The best shape of cluster for the extended Hubbard model on a two-dimensional net with four-rings, hexagons and three sites per cell at n = 1/2

Spin-½ electrons move on an infinite two-dimensional lattice with sites A, B and C in each cell. Each cell's bonds, with the far end's cell offset in brackets, are of three types:
  α: A–B, B–A(1,1)
  β: B–C, C–B(1,1)
  γ: C–C(0,1)
Coordination numbers are 2 for A, and 4 for B and C.

  H = Σ_bonds [−t T_ij + V n_i n_j] + Σ_sites U d_i,

with T_ij = Σ_σ (c†_iσ c_jσ + h.c.), n_i = n_i↑ + n_i↓ and d_i = n_i↑ n_i↓. Here t = 1, V = 1.5 and U = 6. There are n = 1/2 electrons per site, or 3/2 per cell, and e is the ground-state energy per site.

Which of these clusters of six sites gives the highest lower bound on e? Sites are named by position, so B10 is site B of cell (1,0).
  (a) B00 C00 C01 C02 C03 A11
  (b) C00 C01 B11 A22 B22 C22
  (c) A00 B00 C00 C01 B11 C11
  (d) A00 B00 C00 C01 B11 A22
  (e) C00 A01 B01 C01 C02 B12
  (f) C00 C01 A11 B11 C11 A22
  (g) A00 B00 C00 C01 A11 B11
  (h) B00 C00 C01 A11 B11 C11
  (i) B00 C00 B01 C01 A11 B11

Bounds are rounded outwards (lower ones down, upper ones up). Gaps come from the printed numbers.

Averaging a ground state over the lattice's symmetries keeps its energy and gives equivalent terms equal means. So if a cluster operator h has the same total coefficient, for each type of term, as one cell of H − μ Σ n_i, then 3e − 1.5μ = ⟨h⟩, which is at least the lowest level λ of h over all sectors of particle number and Sᶻ. Each bound has its own best μ, and a cluster's means refer to a mixture of the lowest states of h with the right density. A cell has two α bonds, two β bonds and one γ bond, so with the sites numbered as listed, equal weights are:
cluster | bonds | shape | weight of a bond (α, β, γ) | of a site (A, B, C)
(a) | α 16, β 12, γ 23 34 45 | path | 2, 2, 1/3 | 1, 1, 1/4
(b) | α 34 45, β 13 56, γ 12 | path | 1, 1, 1 | 1, 1/2, 1/3
(c) | α 12, β 23 35 56, γ 34 | tree | 2, 2/3, 1 | 1, 1/2, 1/3
(d) | α 12 56, β 23 35, γ 34 | tree | 1, 1, 1 | 1/2, 1/2, 1/2
(e) | α 23, β 34 46, γ 14 45 | tree | 2, 1, 1/2 | 1, 1/2, 1/3
(f) | α 34 46, β 14 45, γ 12 | tree | 1, 1, 1 | 1/2, 1, 1/3
(g) | α 12 25 56, β 23 36, γ 34 | 4-ring, two dangling sites | 2/3, 1, 1 | 1/2, 1/2, 1/2
(h) | α 14 45, β 12 25 56, γ 23 | 4-ring, two dangling sites | 1, 2/3, 1 | 1, 1/2, 1/3
(i) | α 15 56, β 12 26 34, γ 24 | 4-ring, two dangling sites | 1, 2/3, 1 | 1, 1/3, 1/2

Upper bounds come from trial states. Uncorrelated sites, filled at random so as to minimize just the on-site terms, have energy 0.625. A Hartree–Fock state in a doubled cell (local spins up to 0.38, hardly any net spin) gives e ≤ −0.4491. Separate strips holding 9/10 of the bonds, in matrix-product states of bond dimension 120, give e ≤ −0.4776. A gap is the distance from a lower bound to −0.4776, relative to the energy 0.625 + 0.4776 = 1.1026 gained over the uncorrelated sites.

Each bound is at its best μ. N lists the particle numbers in one optimal mixture, with uncertified probabilities.
cluster | equal weights | optimized weights | gap | N | seconds
(a) | −1.1634 | −1.1040 | 57% | 2 (0.16), 3 (0.79), 4 (0.05) | 0.5
(b) | −1.0848 | −1.0258 | 50% | 2 (0.006), 3 (0.948), 4 (0.046) | 0.5
(c) | −1.2143 | −1.0742 | 54% | 2 (0.217), 3 (0.667), 4 (0.116) | 0.4
(d) | −1.0640 | −1.0485 | 52% | 3 | 0.2
(e) | −1.0855 | −0.9829 | 46% | 2 (0.20), 3 (0.76), 4 (0.04) | 0.5
(f) | −0.9373 | −0.8598 | 35% | 3 (0.98), 4 (0.01), others (0.01) | 0.5
(g) | −0.9088 | −0.8228 | 31% | 3 | 0.4
(h) | −0.9456 | −0.8837 | 37% | 2 (0.11), 3 (0.88), 4 (0.01) | 0.5
(i) | −0.9979 | −0.9380 | 42% | 2 (0.21), 3 (0.74), 4 (0.05) | 0.3

Cluster (g) is best either way. Reweighting helps (c) most, by 0.1401.

The weights of (a), at μ = 0.3, round to
  h = −2 T_16 − 2 T_12 − 0.56 T_23 − 0.37 T_34 − 0.07 T_45 + 6 d_6 + 6 d_1 + 4.54 d_2 + 1.07 d_3 + 0.41 d_4 − 0.02 d_5 + 3 n_1 n_6 + 3 n_1 n_2 + n_2 n_3 + 0.55 n_3 n_4 − 0.05 n_4 n_5 − 0.3 n_6 − 0.3 n_1 − 0.15 n_2 − 0.21 n_3 − 0.01 n_4 + 0.07 n_5.
With 0, 1, 2, … electrons the lowest levels are about 0.00, −3.12, −3.767, −3.761, −3.759, −3.68, −3.38, −1.66, 0.86, 5.91, 13.32, 27.32, 46.20. The proved minimum gives e ≥ [−3.7673 + 0.3 × 1.5]/3 ≥ −1.1058. A separate certificate, not shown, has less rounded coefficients, and its own minimum over all particle numbers gives −1.1040.

The weights of (f), at μ = 1.19, round to
  h = −2(T_34 + T_46)/2 − 1.59 T_14 − 0.41 T_45 − T_12 + 6(d_3 + d_6)/2 + 6 d_4 + 4.9 d_1 + 0.56 d_2 + 0.54 d_5 + 3(n_3 n_4 + n_4 n_6)/2 + 1.16 n_1 n_4 + 1.84 n_4 n_5 + 1.5 n_1 n_2 − 1.19(n_3 + n_6)/2 − 1.19 n_4 − 0.28 n_1 − 0.02 n_2 − 0.89 n_5.
The levels are about 0.00, −3.09, −4.365, −4.364, −4.360, −4.353, −3.94, −1.99, 0.60, 4.29, 11.22, 23.53, 40.86. The proved minimum gives e ≥ [−4.3647 + 1.19 × 1.5]/3 = −0.8599. A separate certificate with less rounded coefficients gives −0.8598.

For (g), at μ = 1.12, h is the sum over rows of the coefficient times the average of the operators.
operators | equal share | mean at equal shares (uncertified) | optimized coefficient, rounded
T_ij on α bonds, total −2:
  T_12 | 1/3 | 0.73 | −0.91
  T_25 | 1/3 | 0.60 | −0.69
  T_56 | 1/3 | 0.81 | −0.4
T_ij on β bonds, total −2:
  T_23 | 1/2 | 0.58 | −1.52
  T_36 | 1/2 | 0.86 | −0.48
d_i on A, total 6:
  d_1 | 1/2 | 0.003 | 1.94
  d_5 | 1/2 | 0.01 | 4.06
d_i on B, total 6:
  d_2 | 1/2 | 0.02 | 5.31
  d_6 | 1/2 | 0.02 | 0.69
d_i on C, total 6:
  d_3 | 1/2 | 0.04 | 5.19
  d_4 | 1/2 | 0.01 | 0.81
n_i n_j on α bonds, total 3:
  n_1 n_2 | 1/3 | 0.15 | 1.07
  n_2 n_5 | 1/3 | 0.08 | 2.05
  n_5 n_6 | 1/3 | 0.06 | −0.12
n_i n_j on β bonds, total 3:
  n_2 n_3 | 1/2 | 0.11 | 1.65
  n_3 n_6 | 1/2 | 0.13 | 1.35
n_i on A, total −1.12:
  n_1 | 1/2 | 0.79 | −0.21
  n_5 | 1/2 | 0.41 | −0.91
n_i on B, total −1.12:
  n_2 | 1/2 | 0.35 | −0.66
  n_6 | 1/2 | 0.46 | −0.46
n_i on C, total −1.12:
  n_3 | 1/2 | 0.51 | −0.84
  n_4 | 1/2 | 0.48 | −0.28
The terms that leave no choice add −T_34 + 1.5 n_3 n_4.
The levels are about 0.00, −2.83, −4.129, −4.149, −4.142, −3.69, −3.10, −1.76, 1.26, 6.19, 13.33, 25.81, 41.28. The proved minimum gives e ≥ [−4.1492 + 1.12 × 1.5]/3 ≥ −0.8231. A separate certificate with less rounded coefficients gives −0.8228. Equal weights let ⟨n_1⟩ exceed ⟨n_5⟩ by 0.38, and the optimum brings both to about 0.59.

The gap 0.3452 of (g) splits among the terms of H by the difference of their uncertified means:
term | coefficient per site | mean in the bound | in the best trial state | part of the gap
T_ij on α bonds | −2/3 | 0.727 | 0.720 | 0.005
T_ij on β bonds | −2/3 | 0.651 | 0.530 | 0.081
T_ij on γ bonds | −1/3 | 0.889 | 0.281 | 0.203
d_i on A | 2 | 0.008 | 0.013 | 0.010
d_i on B | 2 | 0.019 | 0.026 | 0.014
d_i on C | 2 | 0.023 | 0.006 | −0.034
n_i n_j on α bonds | 1 | 0.123 | 0.182 | 0.059
n_i n_j on β bonds | 1 | 0.117 | 0.113 | −0.004
n_i n_j on γ bonds | 0.5 | 0.108 | 0.130 | 0.011

Two shapes can share H, each adding its own λ. Pairing (g) with (e) gives −0.8143 and with (f) −0.8223, and pairing it with (a), (b), (c), (d), (h) or (i) gains nothing at this precision.

Result: −0.8143 ≤ e ≤ −0.4776, a gap of 31%. The lower bound comes from pairing (g) with (e), by a separate certificate that is not shown. The best mean-field energy found, −0.4491, is too high by 0.0285 to 0.3652.

With U and V tripled, the optimized bounds become (a) −0.6734, (b) −0.6098, (c) −0.7651, (d) −0.7580, (e) −0.6049, (f) −0.4839, (g) −0.5109, (h) −0.5356 and (i) −0.5290, so now (f) is best.